Al–H stretches of chloroalumane with 3 quanta

In chloroalumane (SMILES [AlH2][Cl]), take 2 Al–H bonds that share their Al atom, and no other motion. With Δrᵢ a bond's extension and Morse parameters a = 1.35 Å⁻¹, let xᵢ = aᵢΔrᵢ ∈ ℝ, pᵢ = −i∂/∂xᵢ and yᵢ = 1 − exp(−xᵢ). Masses, angles and B3LYP/def2-TZVPP force constants, rounded, give in cm⁻¹

H = 31.6(p₁² + p₂²) − 1.3p₁p₂ + 30900(y₁² + y₂²) + 800y₁y₂.

With eigenvalues E₀ ≤ E₁ ≤ … counted by multiplicity, enclose the cluster E₆ to E₉, in which the bonds share 3 quanta. All claims are about this model, not about experiment.

Bounds, including derived ones and the highest Ritz value, are rounded outwards (lower ones down, upper ones up), and the fraction paid for each cross term is rounded up. Percentages come from the printed numbers.

Uncoupled, the Morse levels are 1976.300(v + ½) − 31.6(v + ½)². In products of those states the cluster's diagonal energies are 7511.6 for |30⟩, |03⟩; 7639.7 for |21⟩, |12⟩. Moving one quantum gives elements such as ⟨30|H|21⟩ = −11.8 and ⟨21|H|12⟩ = −13.6; for harmonic bonds 1 and 2 with a single quantum it would be −0.65·31.27 + 400/31.27 = −7.5, where 31.27 is √(30900/31.6). The eigenvalues of this block are the usual local-mode estimate, and are not bounds.

To count levels, pay for each cross term out of its two squares (2|ab| ≤ a² + b²). That leaves 0.979 of the pᵢ² terms and 0.987 of the yᵢ² terms, so H is at least a sum of Morse oscillators with levels 1942.686(v + ½) − 30.9364(v + ½)². It gives E₆ ≥ 7384, which is 125 too low. But it has just 10 states with at most 3 quanta, and the lowest of the others, |04⟩, proves E₁₀ ≥ 9079.2.

That is 1424 above the highest Ritz value in those 10 products, 7654.75, so Temple's inequality, with that Ritz vector's variance, gives E₉ ≥ 7650.63. For the other levels it would divide by spacings inside the cluster. Lehmann's method needs only the outer gap: if (H − λ)(H − 9079.2) is negative on a j-dimensional space, then E_(10−j) > λ. The table gives the distance between Lehmann's and Ritz's bounds before rounding (but with their floating-point margins), for three levels and for the widest in the cluster, which is also given relative to the cluster's spread of 144.

quanta in the basis | functions | E₀ | E₆ | E₉ | widest | widest/spread | time
≤ 3 | 10 | 0.00053 | 2.6 | 4.1 | 4.1 | 2.8% | 20 ms
≤ 5 | 21 | 2.9×10⁻⁶ | 0.32 | 0.26 | 0.63 | 0.44% | 30 ms
≤ 7 | 36 | 9.1×10⁻⁸ | 0.0037 | 0.0034 | 0.0047 | 0.0033% | 30 ms
≤ 9 | 55 | 6.9×10⁻⁸ | 6.8×10⁻⁵ | 7.1×10⁻⁵ | 7.4×10⁻⁵ | 5.1×10⁻⁵% | 40 ms

The best enclosures are 1960.42986 ≤ E₀ ≤ 1960.42987 and the following. The last column is the Ritz state's weight on products with all quanta in one bond, uncertified.

level | enclosure | block's eigenvalue | which is | weight
E₆ | [7509.25268, 7509.25276] | 7510.34 | too high | 0.99
E₇ | [7509.64641, 7509.64649] | 7510.73 | too high | 0.99
E₈ | [7626.22668, 7626.22676] | 7627.31 | too high | 0.01
E₉ | [7653.16780, 7653.16788] | 7654.21 | too high | 0.01

The same calculation encloses the lower clusters. The lowest 2 levels of a cluster span [14.357, 14.358] with 1 quantum, [3.3777, 3.3778] with 2 and [0.39365, 0.39381] with 3. So for these Al–H bonds the span provably shrinks from 1 to 3 quanta.

Gaps and ratios use the printed bounds unless stated. Intermediate decimals and uncertified values are each rounded from full precision.